N-representability conditions along a potential curve: starting from one C–C π bond and one C–O σ bond of the molecule C=C=C=CO

We compare three geometries.
A. The molecule C₄H₄O (SMILES C=C=C=CO, with its heavy atoms numbered from the left). Bond lengths in Å: C3–C4 1.31; C4–O 1.36.
B. The molecule C₄H₄O, with its C4–O bond stretched from 1.36 to 1.90 Å. Bond lengths in Å: C3–C4 1.32.
C. The molecule C₄H₄O, with its C4–O bond stretched from 1.36 to 2.80 Å. Bond lengths in Å: C3–C4 1.31.

We keep 4 electrons in 4 localized RHF/6-31G orbitals, and freeze the other 32. Filled in the mean field: 1 = σ(C4–O), 2 = π(C3–C4). Empty: 3 = π*(C3–C4), 4 = σ*(C4–O).

H = Σ h_pq E_pq + ½ Σ (pq|rs)(E_pq E_rs − δ_qr E_ps), where E_pq = a_p†a_q + b_p†b_q, and a and b annihilate up and down electrons. Our bounds are for this finite model, defined by these rounded integrals, with h_pq = h_qp, (pq|rs) = (qp|rs) = (rs|pq) and all others zero. All energies are in millihartree. H leaves out the nuclear repulsion and the frozen electrons' energy, which change with the geometry, so only the gaps can be compared between geometries. Each integral is given at A/B/C.
h11 = −2518/−1726/−1261, h22 = −1551/−1461/−1353, h33 = −1304/−1138/−1016, h44 = −1367/−1380/−1217, h14 = −30/−84/−87, h23 = 176/131/78
(11|11) = 819/589/471, (11|22) = 340/296/234, (11|33) = 407/311/240, (11|44) = 712/540/391, (22|22) = 450/449/448, (22|33) = 452/462/462, (22|44) = 369/363/360, (33|33) = 486/495/498, (33|44) = 438/387/378, (44|44) = 685/574/473
(12|12) = 9/8/5, (13|13) = 15/10/6, (14|14) = 182/177/161, (23|23) = 128/135/136, (24|24) = 14/13/12, (34|34) = 27/18/15
(11|14) = −88/−79/−102, (11|23) = −102/−71/−42, (22|14) = 64/86/98, (22|23) = 18/3/1, (33|14) = 68/93/105, (33|23) = −18/6/10, (44|14) = −29/10/46, (44|23) = −108/−93/−72
(12|13) = −11/−8/−5, (12|24) = 11/9/7, (12|34) = −15/−11/−7, (13|24) = −12/−10/−7, (13|34) = 16/12/8, (14|23) = −30/−35/−33, (24|34) = −17/−14/−10

We want one set of conditions that bounds the energy E of the lowest singlet well at all three geometries. Which are needed where? The variational 2-RDM (two-electron reduced density matrix) lower bound, or bootstrap, is a semidefinite program. Its unknowns are the one- and two-body moments (expectation values), and it minimizes ⟨H⟩ under conditions that the true state meets. The moments that it finds, the minimizer, need not be those of any state. They can be taken real, and averaged over spin rotations and the changes of orbitals' signs that leave H unchanged. We start with the sum rules ⟨N⟩ = 4, ⟨E_pq N⟩ = 4⟨E_pq⟩ and ⟨S²⟩ = 0, and with ⟨O†O⟩ ≥ 0 for every O that removes two electrons (the P condition), adds two (Q) or moves one (G). At each step we try further conditions, going on to larger ones, up to a limit, if none gains much. We shortlist them by their results, and from that list keep the cheapest that lowers the largest gap at least nine tenths as much as the best.

For orbital 1, say, α1 = a1†a1, β1 = b1†b1, α1′ = 1 − α1, n1 = E11, m1 = 2 − n1, S1 is its spin, and z1 and d1 project on zero and double occupation. Numbers are computed in floating point unless they are called proved. Proved bounds are rounded outwards. Unproved energies and gains can be off by 1 in their last digit, as we round them so that they add up. Working uses the printed numbers, an expectation value given without working uses the unrounded moments, and a 0 may be a small number rounded.

The upper bounds come from trial states. Their main configurations are given as the number of electrons in each orbital, with their weights rounded down.
At A, the lowest singlet eigenvector is at −5563.443, with 2200 96.8%, 2020 2.4%, 0202 0.61%, 1111 0.08%, 2110 0.02%.
At B, the lowest singlet eigenvector is at −4227.354, with 2200 93.4%, 0202 3.2%, 2020 2.7%, 1111 0.29%, 1201 0.13%, 0022 0.10%.
At C, the lowest singlet eigenvector is at −3459.090, with 2200 86.5%, 0202 8.0%, 2020 2.5%, 1201 2.0%, 1111 0.39%, 0022 0.24%.

Step 1. P, Q and G leave gaps of 1.208, 1.750 and 1.857.

We look at A. We show a few of the moments, rounded, in units of 10⁻⁴. We mostly pick ones that differ a lot from the trial state's, or that a test below depends on.
moment | meaning | trial state | minimizer
d4 | σ*(C4–O) doubly occupied | 63 | 70
m1m2 | holes in σ(C4–O) times holes in π(C3–C4) | 16 | 46
m1n3 | holes in σ(C4–O) times electrons in π*(C3–C4) | 17 | 46
n3n4 | electrons in π*(C3–C4) times electrons in σ*(C4–O) | 16 | 46
E32² | a pair from π(C3–C4) to π*(C3–C4) | −3097 | −3135
E41² | a pair from σ(C4–O) to σ*(C4–O) | −1579 | −1639
E43² | a pair from π*(C3–C4) to σ*(C4–O) | 26 | 79
Against the trial state, the minimizer changes the terms of H that move no electrons by +1.19. Among the others, it saves most on moving a pair from σ(C4–O) to σ*(C4–O) (−1.08), then a pair from π(C3–C4) to π*(C3–C4) (−0.50), then a pair from σ(C4–O) to π*(C3–C4) (−0.34).

To find the numbered tests, we scan thousands of simple inequalities at the minimizer, and pick a few that it breaks, favouring short ones with a large estimated gain.

Erdahl's T2 condition is ⟨O†O + OO†⟩ ≥ 0 for any sum O of products of a creator followed by two annihilators. The three-body terms cancel.
(1) This tests the amplitude for moving two electrons from σ(C4–O) and π*(C3–C4) to π(C3–C4) and σ*(C4–O) with the T2 operators u = b4†a1a4, v = b4†a2a3 and w = b3†a2a4, writing (u,v) for ⟨u†v + vu†⟩.
(u,u) = ⟨α1α4β4′ + α1′α4′β4⟩ = ⟨½ n4 − d4 + ⅔ S1·S4⟩ = ½(142) − 70 + ⅔(−1) ≈ 0.3
(v,v) = ⟨α2α3β4′ + α2′α3′β4⟩ = ⟨½ n3 − ¼ m2n3 + ¼ m2n4 − ¼ n3n4 + ⅓ S2·S3 + ⅓ S2·S4 + ⅓ S3·S4⟩ = ½(514) − ¼(1023) + ¼(46) − ¼(46) + ⅓(−3) + ⅓(1) + ⅓(−1) = 0.25
(w,w) = ⟨α2β3′α4 + α2′β3α4′⟩ = ⟨½ n4 + ¼ m2n3 − ¼ m2n4 − ¼ n3n4 + ⅓ S2·S3 + ⅓ S2·S4 + ⅓ S3·S4⟩ = ½(142) + ¼(1023) − ¼(46) − ¼(46) + ⅓(−3) + ⅓(1) + ⅓(−1) ≈ 303
(u,v) = ⟨a1†a4†a3a2⟩ = ⟨⅙ E12E43 − ⅙ E42E13⟩ = ⅙(1) − ⅙(1) = 0
(u,w) = ⟨−a2†b4†b3a1⟩ = ⟨−⅓ E21E43 − ⅙ E41E23⟩ = −⅓(167) − ⅙(−99) ≈ −39
(v,w) = ⟨−a4†b4†b3a3⟩ = ⟨−½ E43²⟩ = −½(79) = −39.5
For O = 6u + 4v + w, (O,O) = 36(0.3) + 16(0.25) + 303 + 48(0) + 12(−39) + 8(−39.5) ≈ −466, which is impossible. The trial state gives 39.

We look at B.
moment | meaning | trial state | minimizer
d4 | σ*(C4–O) doubly occupied | 336 | 357
m1m2 | holes in σ(C4–O) times holes in π(C3–C4) | 72 | 143
m2n4 | holes in π(C3–C4) times electrons in σ*(C4–O) | 75 | 153
E41² | a pair from σ(C4–O) to σ*(C4–O) | −3589 | −3652
E43² | a pair from π*(C3–C4) to σ*(C4–O) | 46 | 173
Against the trial state, the minimizer changes the terms of H that move no electrons by +1.99. Among the others, it saves most on moving a pair from σ(C4–O) to σ*(C4–O) (−1.13), then a pair from π(C3–C4) to π*(C3–C4) (−1.05), then two electrons from σ(C4–O) and π(C3–C4) to π*(C3–C4) and σ*(C4–O) (−0.87).

(2) This tests the amplitude for moving two electrons from σ(C4–O) and π*(C3–C4) to π(C3–C4) and σ*(C4–O) with the T2 operators u = b4†a1a4, v = b4†a2a3 and w = b3†a2a4.
(u,u) = ⟨α1α4β4′ + α1′α4′β4⟩ = ⟨½ n4 − d4 + ⅔ S1·S4⟩ = ½(738) − 357 + ⅔(−15) = 2
(v,v) = ⟨α2α3β4′ + α2′α3′β4⟩ = ⟨½ n3 − ¼ m2n3 + ¼ m2n4 − ¼ n3n4 + ⅓ S2·S3 + ⅓ S2·S4 + ⅓ S3·S4⟩ = ½(629) − ¼(1250) + ¼(153) − ¼(143) + ⅓(−6) + ⅓(6) + ⅓(−10) ≈ 1.2
(w,w) = ⟨α2β3′α4 + α2′β3α4′⟩ = ⟨½ n4 + ¼ m2n3 − ¼ m2n4 − ¼ n3n4 + ⅓ S2·S3 + ⅓ S2·S4 + ⅓ S3·S4⟩ = ½(738) + ¼(1250) − ¼(153) − ¼(143) + ⅓(−6) + ⅓(6) + ⅓(−10) ≈ 604
(u,v) = ⟨a1†a4†a3a2⟩ = ⟨⅙ E12E43 − ⅙ E42E13⟩ = ⅙(9) − ⅙(7) ≈ 0.3
(u,w) = ⟨−a2†b4†b3a1⟩ = ⟨−⅓ E21E43 − ⅙ E41E23⟩ = −⅓(456) − ⅙(−276) = −106
(v,w) = ⟨−a4†b4†b3a3⟩ = ⟨−½ E43²⟩ = −½(173) = −86.5
For O = 4u + 2v + w, (O,O) = 16(2) + 4(1.2) + 604 + 16(0.3) + 8(−106) + 4(−86.5) ≈ −548, which is impossible. The trial state gives 97.

We look at C.
moment | meaning | trial state | minimizer
m1m2 | holes in σ(C4–O) times holes in π(C3–C4) | 155 | 277
m1n4 | holes in σ(C4–O) times electrons in σ*(C4–O) | 3588 | 3658
m2n4 | holes in π(C3–C4) times electrons in σ*(C4–O) | 159 | 298
n3n4 | electrons in π*(C3–C4) times electrons in σ*(C4–O) | 155 | 277
E31E42 | electrons from σ(C4–O) to π*(C3–C4) and from π(C3–C4) to σ*(C4–O) | 386 | 726
Against the trial state, the minimizer changes the terms of H that move no electrons by +2.31. Among the others, it saves most on moving two electrons from σ(C4–O) and π(C3–C4) to π*(C3–C4) and σ*(C4–O) (−1.57), then a pair from π(C3–C4) to π*(C3–C4) (−1.16), then a pair from π(C3–C4) to σ*(C4–O) (−0.77).

(3) This tests the amplitude for moving two electrons from σ(C4–O) and π*(C3–C4) to π(C3–C4) and σ*(C4–O) with the T2 operators u = a2†a1a4, v = b3†a4b4 and w = b1†b2a4.
(u,u) = ⟨α1α2′α4 + α1′α2α4′⟩ = ⟨½ m1 − ¼ m1m2 − ¼ m1n4 + ¼ m2n4 − ⅓ S1·S2 + ⅓ S1·S4 − ⅓ S2·S4⟩ = 7
(v,v) = ⟨β3′α4β4 + β3α4′β4′⟩ = ⟨½ n3 + d4 − ½ n3n4⟩ = 1052
(w,w) = ⟨β1′β2α4 + β1β2′α4′⟩ = ⟨½ m2 − ¼ m1m2 + ¼ m1n4 − ¼ m2n4 − ⅓ S1·S2 + ⅓ S1·S4 − ⅓ S2·S4⟩ = 1053
(u,v) = ⟨−a2†b4†b3a1⟩ = ⟨−⅓ E21E43 − ⅙ E41E23⟩ = −183
(u,w) = ⟨a2†b2†b1a1⟩ = ⟨½ E21²⟩ = 127
(v,w) = ⟨−b1†b4†b3b2⟩ = ⟨−⅙ E12E43 + ⅙ E42E13⟩ = 0
For O = 12u + 2v − w, (O,O) = 144(7) + 4(1052) + 1053 + 48(−183) − 24(127) − 4(0) = −5563, which is impossible. The trial state gives 1131.

(4) X = n4 − m1, the electrons in σ(C4–O) and σ*(C4–O) less 2, takes integer values, so X² ≥ X.
⟨X⟩ = ⟨n4 − m1⟩ = 1955 − 1940 = 15
⟨X²⟩ = ⟨m1 + n4 + 2 z1 + 2 d4 − 2 m1n4⟩ = 1940 + 1955 + 2(849) + 2(862) − 2(3658) = 1
⟨½X(X − 1)⟩ = ½(1) − ½(15) = −7, which is impossible. The trial state gives 1.2.

T1 is like T2, but for products of three annihilators. Braces limit O to some orbitals. Three sets in braces give the orbitals for each of O's three factors. We can ask that a few orbitals have a positive reduced density matrix, with only the electron numbers and spins that the other orbitals can complete. Its higher moments are new unknowns, shared with any other condition on those orbitals.
A condition's cost is its number of Lagrange multipliers: one for an equation or inequality, and r(r + 1)/2 for each spin block with r rows, which makes 424 for P, Q and G. Its gain is the rise in the bound when we add it and solve again.
To search for good orbitals for a type of condition, we estimate the gains of many choices at one geometry, solve with up to three of the most promising, and list the best at that geometry. Other candidates may just take the orbitals of a numbered test. In all we solve with 18 conditions, and list 10.
condition | cost | gain at A | gain at B | gain at C | largest gap
(1) with any coefficients | 6 | 0.937 | 1.141 | 0.843 | 1.014
T1 on {3}{2,4}{2,4} | 11 | 0.082 | 0.117 | 0.194 | 1.663
T2 on {1,4}†{2}{3} | 13 | 0.107 | 0.047 | 0.101 | 1.756
T1 on {1}{4}{2,3} | 13 | 0.032 | 0.102 | 0.376 | 1.648
density matrix of {1,4} | 15 | 0.000 | 0.013 | 0.083 | 1.774
(1) for every choice of orbitals | 24 | 0.887 | 0.928 | 0.858 | 0.999
(2) for every choice of orbitals | 24 | 0.527 | 0.884 | 0.618 | 1.239
(3) for every choice of orbitals | 24 | 0.716 | 1.023 | 0.787 | 1.070
T1 on {1,2,4} | 37 | 0.221 | 0.182 | 0.350 | 1.568
T2 on {1,4}†{2,3}{2,3} | 39 | 0.939 | 1.154 | 1.092 | 0.765
We keep T2 on {1,4}†{2,3}{2,3}, and the gaps become 0.269, 0.596 and 0.765.

Step 2. The largest gap is at C.
moment | meaning | trial state | minimizer
m1 | holes in σ(C4–O) | 1920 | 1913
z1 | σ(C4–O) empty | 834 | 836
m1n3 | holes in σ(C4–O) times electrons in π*(C3–C4) | 155 | 88
n3n4 | electrons in π*(C3–C4) times electrons in σ*(C4–O) | 155 | 96
E41E32 | electrons from σ(C4–O) to σ*(C4–O) and from π(C3–C4) to π*(C3–C4) | 772 | 992

(5) This tests the amplitude for moving an electron from σ(C4–O) to σ*(C4–O) with the T2 operators u = b1†a1a2, v = b4†a1a2 and w = b4†a3a4.
(u,u) = ⟨α1β1′α2 + α1′β1α2′⟩ = ⟨½ m1 − z1 + ⅔ S1·S2⟩ = 103
(v,v) = ⟨α1α2β4′ + α1′α2′β4⟩ = ⟨1 − ½ m1 − ½ m2 − ½ n4 + ¼ m1m2 + ¼ m1n4 + ¼ m2n4 + ⅓ S1·S2 + ⅓ S1·S4 + ⅓ S2·S4⟩ = 8644
(w,w) = ⟨α3α4β4′ + α3′α4′β4⟩ = ⟨½ n4 − d4 + ⅔ S3·S4⟩ = 103
(u,v) = ⟨−b4†b1 + b4†b1α1′ + b4†b1α2′⟩ = ⟨−½ E41 + ½ E41m1 + ⅓ E41m2 − ⅙ E42E21⟩ = −958
(u,w) = 0
(v,w) = ⟨a3†a4†a2a1⟩ = ⟨⅙ E31E42 − ⅙ E41E32⟩ = −125
For O = 9u + v + w, (O,O) = 81(103) + 8644 + 103 + 18(−958) + 18(0) + 2(−125) = −404, which is impossible. The trial state gives 140. Mixing in 404/544 ≈ 74% of the trial state would repair it, so alone it can close at most that much of the gap.

Doublet or quartet limits O to that spin.
We solve with 11 conditions, and list 6.
condition | cost | gain at A | gain at B | gain at C | largest gap
(5) alone | 1 | 0.000 | 0.000 | 0.109 | 0.656
(5) with any coefficients | 6 | 0.038 | 0.116 | 0.109 | 0.656
T1 on {1}{2,4}{1,2,4} | 22 | 0.044 | 0.136 | 0.200 | 0.565
T1 on {1,3,4} | 37 | 0.087 | 0.127 | 0.131 | 0.634
T1 on {1,4}{1,4}{2,3} | 39 | 0.180 | 0.286 | 0.348 | 0.417
quartet T2 on {1,2,4} | 45 | 0.117 | 0.226 | 0.248 | 0.517
We keep T1 on {1,4}{1,4}{2,3}, and the gaps become 0.089, 0.310 and 0.417.

Step 3. The largest gap is at C.
moment | meaning | trial state | minimizer
z2 | π(C3–C4) empty | 289 | 296
m1m2 | holes in σ(C4–O) times holes in π(C3–C4) | 155 | 83
m1n3 | holes in σ(C4–O) times electrons in π*(C3–C4) | 155 | 83
m2n4 | holes in π(C3–C4) times electrons in σ*(C4–O) | 159 | 97
E41E32 | electrons from σ(C4–O) to σ*(C4–O) and from π(C3–C4) to π*(C3–C4) | 772 | 832

(6) This tests the amplitude for moving two electrons from π(C3–C4) and π*(C3–C4) to σ(C4–O) and σ*(C4–O) with the T2 operators u = b2†a1a2, v = b4†a2a3 and w = b2†a2a4.
(u,u) = ⟨α1α2β2′ + α1′α2′β2⟩ = ⟨½ m2 − z2 + ⅔ S1·S2⟩ = ½(642) − 296 + ⅔(−27) = 7
(v,v) = ⟨α2α3β4′ + α2′α3′β4⟩ = ⟨½ n3 − ¼ m2n3 + ¼ m2n4 − ¼ n3n4 + ⅓ S2·S3 + ⅓ S2·S4 + ⅓ S3·S4⟩ = ½(635) − ¼(1221) + ¼(97) − ¼(86) + ⅓(−17) + ⅓(7) + ⅓(−29) = 2
(w,w) = ⟨α2β2′α4 + α2′β2α4′⟩ = ⟨½ m2 − z2 + ⅔ S2·S4⟩ = ½(642) − 296 + ⅔(7) ≈ 29.7
(u,v) = ⟨a1†b4†b2a3⟩ = ⟨⅙ E12E43 + ⅓ E42E13⟩ = ⅙(42) + ⅓(1) ≈ 7.3
(u,w) = ⟨a4†a1α2′ − a4†a1β2′⟩ = ⟨−⅙ E41m2 + ⅓ E42E21⟩ = −⅙(59) + ⅓(0) ≈ −9.8
(v,w) = ⟨−a4†b4†b2a3⟩ = ⟨−½ E42E43⟩ = −½(−16) = 8
For O = 2u − 2v + w, (O,O) = 4(7) + 4(2) + 29.7 − 8(7.3) + 4(−9.8) − 4(8) ≈ −64, which is impossible. The trial state gives 8.9.

We solve with 15 conditions, and list 6.
condition | cost | gain at A | gain at B | gain at C | largest gap
(6) alone | 1 | 0.000 | 0.010 | 0.019 | 0.398
T1 on {1,2,4} | 37 | 0.037 | 0.082 | 0.036 | 0.381
quartet T2 on {1,2,4} | 45 | 0.037 | 0.079 | 0.035 | 0.382
T2 on {2,4}†{3}{2,4} | 46 | 0.013 | 0.049 | 0.021 | 0.396
density matrix of {1,2,3} | 78 | 0.059 | 0.127 | 0.160 | 0.257
T2 on {1,2,4}†{3}{2,4} | 99 | 0.017 | 0.067 | 0.035 | 0.382
We keep the density matrix of {1,2,3}, and the gaps become 0.030, 0.183 and 0.257.

Step 4. The largest gap is at C.
moment | meaning | trial state | minimizer
m1m2 | holes in σ(C4–O) times holes in π(C3–C4) | 155 | 130
m2n4 | holes in π(C3–C4) times electrons in σ*(C4–O) | 159 | 141
n3n4 | electrons in π*(C3–C4) times electrons in σ*(C4–O) | 155 | 130
E42² | a pair from π(C3–C4) to σ*(C4–O) | −189 | −319
E41E32 | electrons from σ(C4–O) to σ*(C4–O) and from π(C3–C4) to π*(C3–C4) | 772 | 834

(7) This tests the amplitude for moving an electron from σ(C4–O) to σ*(C4–O) with the T2 operators u = b2†a1a4, v = b1†a1a2 and w = b4†a1a2.
(u,u) = ⟨α1β2′α4 + α1′β2α4′⟩ = ⟨½ m1 − ¼ m1m2 − ¼ m1n4 + ¼ m2n4 + ⅓ S1·S2 + ⅓ S1·S4 + ⅓ S2·S4⟩ = 3
(v,v) = ⟨α1β1′α2 + α1′β1α2′⟩ = ⟨½ m1 − z1 + ⅔ S1·S2⟩ = 107
(w,w) = ⟨α1α2β4′ + α1′α2′β4⟩ = ⟨1 − ½ m1 − ½ m2 − ½ n4 + ¼ m1m2 + ¼ m1n4 + ¼ m2n4 + ⅓ S1·S2 + ⅓ S1·S4 + ⅓ S2·S4⟩ = 8661
(u,v) = ⟨−a4†b1†b2a2⟩ = ⟨−½ E12E42⟩ = −15
(u,w) = ⟨−a4†b4†b2a2⟩ = ⟨−½ E42²⟩ = 159
(v,w) = ⟨−b4†b1 + b4†b1α1′ + b4†b1α2′⟩ = ⟨−½ E41 + ½ E41m1 + ⅓ E41m2 − ⅙ E42E21⟩ = −958
For O = 18u − 15v − 2w, (O,O) = 324(3) + 225(107) + 4(8661) − 540(−15) − 72(159) + 60(−958) = −1137, which is impossible. The trial state gives 738. So alone it can close at most 1137/1875 ≈ 61% of the gap.

We solve with 17 conditions, and list 8.
condition | cost | gain at A | gain at B | gain at C | largest gap
(7) alone | 1 | 0.000 | 0.000 | 0.008 | 0.249
T1 on {3}{1,4}{2,3} | 24 | 0.002 | 0.036 | 0.017 | 0.240
T1 on {1,2,4} | 37 | 0.002 | 0.028 | 0.024 | 0.233
quartet T2 on {1,2,4} | 45 | 0.001 | 0.010 | 0.025 | 0.232
density matrix of {1,2,4} | 78 | 0.009 | 0.080 | 0.096 | 0.161
quartet T2 on {2,3}†{1,3,4}{2,3,4} | 78 | 0.008 | 0.043 | 0.096 | 0.161
T2 on {1,2,4}†{1}{2,4} | 99 | 0.000 | 0.006 | 0.023 | 0.234
all of T1 | 220 | 0.020 | 0.078 | 0.117 | 0.140
We keep all of T1, and the gaps become 0.010, 0.105 and 0.140.

T2′ extends T2 by letting each of its two squares add its own single annihilators, on any of the same orbitals, to O.
The non-parallelity error, the largest gap less the smallest, has gone from 0.649 to 0.130. For comparison, P, Q and G would leave 0.017, 0.158 and 0.261 with all of T1 at a cost of 220, or 0.002, 0.035 and 0.048 with all of T2′ at a cost of 2928.

For the conditions that we kept, the Lagrange multipliers write H as a constant plus terms with nonnegative expectation values (a sum-of-squares certificate, too long to print). Rounding them and the trial states, checking in exact arithmetic and rounding the result outwards proves −5563.453 ≤ E(A) ≤ −5563.442, −4227.460 ≤ E(B) ≤ −4227.354 and −3459.230 ≤ E(C) ≤ −3459.089.
Evaluating the certificate in the trial state shows where the remaining gap at C is, rounded so as to add up: 0.001 in P, 0.004 in Q, 0.093 in G, 0.020 in the density matrix of {1,2,3} and 0.022 in all of T1. The other conditions have under 0.001 each.